The second gap of the optical superlattice 2 cos 2x + 4 cos 6x + 2.5 cos 8x

An atom on the infinite line has H = −d²/dx² + V with V = 2 cos 2x + 4 cos 6x + 2.5 cos 8x, of period π, in recoil units. Bound the gap between bands 2 and 3.

Bounds are rounded outwards (lower ones down, upper ones up). Percentages, and bounds on the gap for this V, come from the printed numbers.

V is even, so by Floquet theory gap n lies between the levels aₙ and bₙ that grow out of cos nx and sin nx. Here they are a₂ and b₂, of period π. Subdividing the period proves V ≥ v = −4.66, against −8.5 from the amplitudes alone.

a₂ is the second level among 1, cos 2x, cos 4x, …, where
V × 1 = 2 cos 2x + 4 cos 6x + 2.5 cos 8x
V cos 2x = 1 + 3 cos 4x + 1.25 cos 6x + 2 cos 8x + 1.25 cos 10x
V cos 4x = 3 cos 2x + 1.25 cos 4x + cos 6x + 2 cos 10x + 1.25 cos 12x
V cos 6x = 2 + 1.25 cos 2x + cos 4x + cos 8x + 2 cos 12x + 1.25 cos 14x
V cos 8x = 1.25 + 2 cos 2x + cos 6x + cos 10x + 2 cos 14x + 1.25 cos 16x
Twice the mean of f(H − E)g, for f and g up to cos 8x, is the matrix

  [−2E, 2, 0, 4, 2.5]
  [2, 4 − E, 3, 1.25, 2]
  [0, 3, 17.25 − E, 1, 0]
  [4, 1.25, 1, 36 − E, 1]
  [2.5, 2, 0, 1, 64 − E]

At E = 3.6497 its pivots in Gaussian elimination (exact in sign) are −7.30, 0.898, 3.58, 15.4 and −0.0626. As two are negative, min–max gives a₂ < 3.6497. On the omitted waves H − E ≥ q² + v − E, where q ≥ 10 is the wave number. So the Schur complement is at least the matrix minus Σ uuᵀ/(q² + v − E), with u each wave's column of couplings. For the lower bound take E = 3.6428:

omitted | u | denominator
cos 10x | (0, 1.25, 2, 0, 1) | 100 − 4.66 − 3.6428 = 91.6972
cos 12x | (0, 0, 1.25, 2, 0) | 144 − 4.66 − 3.6428 = 135.6972
cos 14x | (0, 0, 0, 1.25, 2) | 196 − 4.66 − 3.6428 = 187.6972
cos 16x | (0, 0, 0, 0, 1.25) | 256 − 4.66 − 3.6428 = 247.6972

The entries that change are
(2, 2): 0.3572 − 1.5625/91.6972 ≈ 0.340160
(2, 3): 3 − 2.5/91.6972 ≈ 2.972736
(2, 5): 2 − 1.25/91.6972 ≈ 1.986368
(3, 3): 13.6072 − 4/91.6972 − 1.5625/135.6972 ≈ 13.552064
(3, 4): 1 − 2.5/135.6972 ≈ 0.981577
(3, 5): 0 − 2/91.6972 ≈ −0.021811
(4, 4): 32.3572 − 4/135.6972 − 1.5625/187.6972 ≈ 32.319398
(4, 5): 1 − 2.5/187.6972 ≈ 0.986681
(5, 5): 60.3572 − 1/91.6972 − 4/187.6972 − 1.5625/247.6972 ≈ 60.318676

The pivots become −7.29, 0.889, 3.61, 15.3 and 0.0180. As only one is negative, a₂ ≥ 3.6428.

b₂ is the lowest level among sin 2x, sin 4x, sin 6x, …, where
V sin 2x = −sin 4x − 1.25 sin 6x + 2 sin 8x + 1.25 sin 10x
V sin 4x = −sin 2x − 1.25 sin 4x + sin 6x + 2 sin 10x + 1.25 sin 12x
V sin 6x = −1.25 sin 2x + sin 4x + sin 8x + 2 sin 12x + 1.25 sin 14x
V sin 8x = 2 sin 2x + sin 6x + sin 10x + 2 sin 14x + 1.25 sin 16x
V sin 10x = 1.25 sin 2x + 2 sin 4x + sin 8x + sin 12x + 2 sin 16x + 1.25 sin 18x
Up to sin 10x the matrix is

  [4 − E, −1, −1.25, 2, 1.25]
  [−1, 14.75 − E, 1, 0, 2]
  [−1.25, 1, 36 − E, 1, 0]
  [2, 0, 1, 64 − E, 1]
  [1.25, 2, 0, 1, 100 − E]

At E = 3.778 its pivots are 0.222, 6.47, 21.9, 13.6 and −0.0946. As one is negative, b₂ < 3.778. For the lower bound take E = 3.7777:

omitted | u | denominator
sin 12x | (0, 1.25, 2, 0, 1) | 144 − 4.66 − 3.7777 = 135.5623
sin 14x | (0, 0, 1.25, 2, 0) | 196 − 4.66 − 3.7777 = 187.5623
sin 16x | (0, 0, 0, 1.25, 2) | 256 − 4.66 − 3.7777 = 247.5623
sin 18x | (0, 0, 0, 0, 1.25) | 324 − 4.66 − 3.7777 = 315.5623

The entries that change are
(2, 2): 10.9723 − 1.5625/135.5623 ≈ 10.96077
(2, 3): 1 − 2.5/135.5623 ≈ 0.98156
(2, 5): 2 − 1.25/135.5623 ≈ 1.99078
(3, 3): 32.2223 − 4/135.5623 − 1.5625/187.5623 ≈ 32.18446
(3, 4): 1 − 2.5/187.5623 ≈ 0.98667
(3, 5): 0 − 2/135.5623 ≈ −0.01475
(4, 4): 60.2223 − 4/187.5623 − 1.5625/247.5623 ≈ 60.19466
(4, 5): 1 − 2.5/247.5623 ≈ 0.98990
(5, 5): 96.2223 − 1/135.5623 − 4/247.5623 − 1.5625/315.5623 ≈ 96.19381

The pivots become 0.222, 6.46, 21.8, 13.7 and 0.187. As none is negative, b₂ ≥ 3.7777.

So 0.128 ≤ b₂ − a₂ ≤ 0.1352. With other numbers of waves in each sector:

waves | a₂ | b₂ | uncertainty/gap | time
2 | [3.1, 4.5] | [3.76, 3.91] | 1151% | 2 ms
3 | [3.61, 3.85] | [3.769, 3.867] | 251% | 2 ms
4 | [3.63, 3.75] | [3.776, 3.798] | 105% | 2 ms
5 | [3.6428, 3.6497] | [3.77773, 3.77799] | 5.3% | 2 ms
6 | [3.6430, 3.6442] | [3.777745, 3.777770] | 0.91% | 2 ms
7 | [3.64309, 3.64322] | [3.777745, 3.777768] | 0.11% | 2 ms
8 | [3.643096, 3.643112] | [3.7777463, 3.7777477] | 0.013% | 2 ms
9 | [3.64309635, 3.64309647] | [3.77774635, 3.77774636] | 9.7×10⁻⁵% | 2 ms

The gap therefore lies in [0.13464988, 0.13465001].

Perturbatively, a₂ − b₂ is about twice the amplitude for scattering from wave number −2 to 2. Keeping only forward steps:
−2 → 0 → 2: 1×1/4 ≈ 0.250
Twice that is about 0.500, with the wrong sign.

Changing one amplitude:

amplitude of cos 8x | a₂ − b₂
−2.5 | [−0.130, −0.129]
0 | [−0.134, −0.133]
1.25 | [−0.135, −0.134]
2.5 | [−0.135, −0.134]
5 | [−0.133, −0.132]
7.5 | [−0.127, −0.126]